Do the singlet and triplet cross? 6 electrons in 5 orbitals of the molecule C[SH]=S with its S2–S3 bond stretched to 2.25 Å, and a second shape

The molecule CH₄S₂ (SMILES C[SH]=S, with its heavy atoms numbered from the left), with its S2–S3 bond stretched from 1.94 to 2.25 Å. Bond lengths in Å: C–S2 1.86. We keep 6 electrons in 5 localized RHF/6-31G orbitals, and freeze the other 36. Filled in the mean field: 1 = σ(C–S2), 2 = σ(S2–S3), 3 = p(S3). Empty: 4 = σ*(S2–S3), 5 = σ*(C–S2).
H = Σ h_pq E_pq + ½ Σ (pq|rs) (E_pq E_rs − δ_qr E_ps), where E_pq = a†_p↑ a_q↑ + a†_p↓ a_q↓. It is defined by these rounded integrals, in millihartree, with h_pq = h_qp and (pq|rs) = (qp|rs) = (rs|pq). Any others are small, and are set to zero.
h11 = −2346, h22 = −2484, h33 = −1771, h44 = −1808, h55 = −1649, h12 = −141, h13 = −16, h14 = −36, h15 = 161, h23 = −19, h24 = −71, h25 = 62, h34 = 4, h35 = 8, h45 = 28
(11|11) = 555, (11|22) = 360, (11|33) = 192, (11|44) = 254, (11|55) = 496, (22|22) = 522, (22|33) = 301, (22|44) = 381, (22|55) = 336, (33|33) = 457, (33|44) = 381, (33|55) = 189, (44|44) = 419, (44|55) = 243, (55|55) = 496
(12|12) = 24, (14|14) = 10, (15|15) = 129, (23|23) = 9, (24|24) = 85, (25|25) = 19, (34|34) = 21, (35|35) = 2, (45|45) = 7
(11|12) = 37, (11|13) = −7, (11|14) = −14, (11|15) = 19, (11|23) = 4, (11|24) = 77, (11|25) = −22, (11|34) = −2, (11|35) = −15, (11|45) = −6, (22|12) = 14, (22|13) = 5, (22|14) = 10, (22|15) = −78, (22|23) = 5, (22|24) = 62, (22|25) = −15, (22|35) = −2, (22|45) = −3, (33|12) = −6, (33|13) = 4, (33|14) = 21, (33|15) = −22, (33|24) = −74, (33|35) = 17, (44|12) = −4, (44|13) = 4, (44|14) = 18, (44|15) = −44, (44|24) = −42, (44|25) = −3, (44|35) = 9, (55|12) = 24, (55|13) = −7, (55|14) = −14, (55|15) = 54, (55|23) = 2, (55|24) = 68, (55|25) = −13, (55|35) = −16, (55|45) = −5
(12|14) = 9, (12|15) = 2, (12|23) = 4, (12|24) = 10, (12|25) = −19, (12|45) = −11, (13|15) = −7, (13|23) = −2, (13|34) = 2, (14|15) = −2, (14|24) = −12, (14|25) = −9, (14|35) = 2, (14|45) = −6, (15|23) = 2, (15|24) = −27, (15|25) = 2, (15|35) = −5, (15|45) = −8, (23|25) = −3, (23|34) = −12, (23|45) = −2, (24|25) = −6, (24|35) = −8, (25|45) = 10

H′ is for the same electrons at another shape. The molecule CH₄S₂ (SMILES C[SH]=S, with its heavy atoms numbered from the left), with its S2–S3 bond stretched from 1.94 to 2.65 Å. Bond lengths in Å: C–S2 1.86. We keep 6 electrons in 5 delocalized RHF/6-31G orbitals, named by their main parts, and freeze the other 36. Filled in the mean field: 1 = σ(C–S2) + σ(S2–S3), 2 = σ(C–S2) − σ(S2–S3), 3 = p(S3). Empty: 4 = σ*(S2–S3), 5 = σ*(C–S2).
H′ has the same form, plus the constant −541 for the change in the energy of the nuclei and frozen electrons:
h11 = −2388, h22 = −2144, h33 = −1642, h44 = −1713, h55 = −1603, h12 = 66, h13 = 5, h14 = −58, h15 = 157, h23 = 3, h24 = 60, h25 = 14, h34 = 5, h35 = 4, h45 = 14
(11|11) = 553, (11|22) = 391, (11|33) = 182, (11|44) = 231, (11|55) = 484, (22|22) = 441, (22|33) = 236, (22|44) = 293, (22|55) = 355, (33|33) = 462, (33|44) = 394, (33|55) = 167, (44|44) = 429, (44|55) = 207, (55|55) = 496
(12|12) = 53, (14|14) = 12, (15|15) = 108, (23|23) = 4, (24|24) = 57, (25|25) = 40, (34|34) = 23, (45|45) = 6
(11|12) = 26, (11|13) = −8, (11|14) = 29, (11|15) = −9, (11|23) = −4, (11|24) = −72, (11|25) = 30, (11|34) = −3, (11|35) = −7, (11|45) = −24, (22|12) = −34, (22|13) = −2, (22|14) = 26, (22|15) = −54, (22|24) = −61, (22|25) = −28, (22|35) = −3, (33|12) = −30, (33|13) = 6, (33|14) = −13, (33|15) = −16, (33|24) = 69, (33|25) = −4, (33|35) = 10, (33|45) = 12, (44|12) = −38, (44|13) = 4, (44|14) = −8, (44|15) = −30, (44|24) = 58, (44|25) = −8, (44|35) = 7, (44|45) = 12, (55|12) = 49, (55|13) = −9, (55|14) = 13, (55|15) = 43, (55|23) = −2, (55|24) = −65, (55|25) = 30, (55|35) = −9, (55|45) = −19
(12|13) = −3, (12|14) = −14, (12|15) = 39, (12|25) = 7, (12|35) = −2, (13|15) = −2, (13|24) = 3, (13|34) = −2, (14|15) = −19, (14|24) = −18, (14|45) = −4, (15|23) = −2, (15|24) = 16, (15|25) = 44, (15|35) = −4, (15|45) = −6, (23|25) = −3, (23|34) = 9, (24|25) = 9, (24|35) = 3, (24|45) = 5, (25|45) = −12

Do the lowest singlet and triplet levels change places between the two shapes? Prove the answer. The answer is for these Hamiltonians, not the real molecule. The exact low levels and their states were computed first, by diagonalization. No proof relies on them, but they were used to pose the problem, and help to choose where to start. A ket such as |22ud0⟩ is the normalized, spin-adapted configuration with those occupations n1, n2, …, where u and d are single electrons that raise and lower the running spin by ½ (Condon–Shortley phases, creators in orbital order). Numbers are shown rounded, so 0.00 need not be exactly zero, and bounds are rounded outwards. Any number whose inputs aren't all shown comes from unrounded values, and a list of the lowest or largest may stop within a tie.

Setting up
¹E₁ ≤ ¹E₂ ≤ … are the levels of H on the 50 singlet configurations of 6 electrons.
Measure energies from ⟨22200|H|22200⟩ = 2h11 + 2h22 + 2h33 + (11|11) + (22|22) + (33|33) + 4(11|22) + 4(11|33) + 4(22|33) − 2(12|12) − 2(23|23) = −2·2346 − 2·2484 − 2·1771 + 555 + 522 + 457 + 4·360 + 4·192 + 4·301 − 2·24 − 2·9 = −8322. The mean field of |22200⟩, F_pq = h_pq + Σ_r n_r [(pq|rr) − ½(pr|rq)], has F11 = −711, F22 = −673, F33 = −337, F44 = 108, F55 = 243, F12 = −100, F13 = −13 and F45 = 18, with the rest at most 6 in size.
The lowest diagonal energies:
  |22200⟩ at 0
  ⟨22ud0|H|22ud0⟩ = F44 − F33 − (33|44) + 2(34|34) = 108 + 337 − 381 + 2·21 = 106 (p(S3) → σ*(S2–S3))
  |22020⟩ at 284, |22u0d⟩ at 395
³E₁ ≤ ³E₂ ≤ … are the levels of H on the 45 triplet configurations of 6 electrons.
The lowest diagonal energies:
  ⟨22uu0|H|22uu0⟩ = F44 − F33 − (33|44) = 108 + 337 − 381 = 64
  |22u0u⟩ at 391, |2u2u0⟩ at 400, |u220u⟩ at 458, |2uu20⟩ at 519
¹E′₁ ≤ ¹E′₂ ≤ … are the levels of H′ on the 50 singlet configurations of 6 electrons. In the working for a level of H′, every H and integral refers to H′. The mean field of |22200⟩ in H′ has F11 = −742, F22 = −506, F33 = −348, F44 = 31 and F55 = 261, with the rest at most 2 in size.
The lowest diagonal energies:
  |22200⟩ at 11
  ⟨22ud0|H′|22ud0⟩ = 11 + F44 − F33 − (33|44) + 2(34|34) = 11 + 31 + 348 − 394 + 2·23 = 42 (p(S3) → σ*(S2–S3))
  |22020⟩ at 130
³E′₁ ≤ ³E′₂ ≤ … are the levels of H′ on the 45 triplet configurations of 6 electrons.
The lowest diagonal energies:
  ⟨22uu0|H′|22uu0⟩ = 11 + F44 − F33 − (33|44) = 11 + 31 + 348 − 394 = −4
  |2u2u0⟩ at 255, |2uu20⟩ at 294, |2u20u⟩ at 423, |2uuud⟩ at 442

Second-order estimates
A configuration with coupling r that lies Δ higher should lower a state by the gain √(Δ²/4 + r²) − Δ/2 ≈ r²/Δ. Summed gains steer the work but prove nothing:
  ¹E₁ from |22200⟩: 0 − 13 for |02202⟩ (r = 129, Δ = 1233) − 6.3 for |20220⟩ (r = 85, Δ = 1149) − 4.6 for the rest = −24
  ³E₁ from |22uu0⟩: 64 − 13.5 for |02uu2⟩ (r = 129, Δ = 1222) − 1.1 for |u2uud⟩ (r = −26.6, Δ = 627) − 4.2 for the rest = 45
  ¹E′₁ from |22200⟩: 11 − 8.7 for |02202⟩ (r = 108, Δ = 1335) − 4.3 for |22020⟩ (r = 23, Δ = 119) − 11 for the rest = −13
  ³E′₁ from |22uu0⟩: −4 − 8.8 for |02uu2⟩ (r = 108, Δ = 1323) − 3.3 for |uduu2⟩ (r = −62.2, Δ = 1180.5) − 3.7 for the rest = −20

So try to prove ³E₁ − ¹E₁ > 0, which takes a lower bound on ³E₁ and an upper bound on ¹E₁.

A trial state for ¹E₁
Let ψ be the normalized lowest state in a trial space of selected configurations, with the mean μ (an upper bound), the residual r = (H − μ)ψ and the variance σ² = |r|². Select |22200⟩. Then μ = 0.0 and σ² = 27700.

A lower bound on ³E₁
The bootstrap bounds an operator from below by writing it, at fixed electron number and spin, as a constant plus spin-summed squares |O|² = O†O of combinations of aa, a†a† or a†a (the P, Q and G conditions). Its certificates are checked exactly but not printed. The bootstrap of H itself gives ³E₁ ≥ 42.2. Below, S_pq = ½ a†_p σ a_q is a spin density. In |22uu0⟩ the squares add up to 21.8, with 12 from densities, 5 from spin densities, 3 from hole pairs and the rest from electron pairs. That includes 11 from 261|E_15 − 0.3E_24 + 0.13E_51 − 0.09 + …|² and 4.6 from 196|S_15 − 0.4S_11 + 0.3S_25 − 0.3S_55 − 0.12S_51 + …|².

Hence ³E₁ − ¹E₁ ≥ 42.2 + 0 = 42.2, which is above 0. At the first shape the singlet is lower.

So try to prove ³E′₁ − ¹E′₁ < 0, which takes an upper bound on ³E′₁ and a lower bound on ¹E′₁.

A trial state for ³E′₁
Select |22uu0⟩. Then μ = −4.0 and σ² = 18900. Each addition cancels its share of σ², but brings new residuals.
Candidates to add:
  |20uu2⟩: r = 40, Δ = 1144, gain 1.4, share 8%
  |uduu2⟩: r = −62.2, Δ = 1180.5, gain 3.3, share 20%
  |02uu2⟩: r = 108, Δ = 1323, gain 8.8, share 62%
This step's goal is to bring the upper bound on ³E′₁ below −17.5. Steps of fewer configurations were tried first, but the best of each size falls short of that. Add them all. Then μ = −17.87 and σ² = 1950.

A lower bound on ¹E′₁
The bootstrap of H′ itself gives ¹E′₁ ≥ −15.3. Below, P†_pq creates a normalized singlet pair. In |22200⟩ the squares add up to 26.3, with 10 from densities, 4 from spin densities, 10 from hole pairs and the rest from electron pairs. That includes 8.8 from 238|E_15 + 0.4E_25 + 0.2E_24 + 0.2(n3 − 2) + 0.11E_51 + …|² and 7.0 from 185|P†_22 + 0.6P†_33 + 0.4P†_11 − 0.3P†_12 + 0.2P†_44 + …|².

Hence ³E′₁ − ¹E′₁ ≤ −17.8 + 15.3 = −2.5, which is below 0. At the second shape the triplet is lower. So they change places.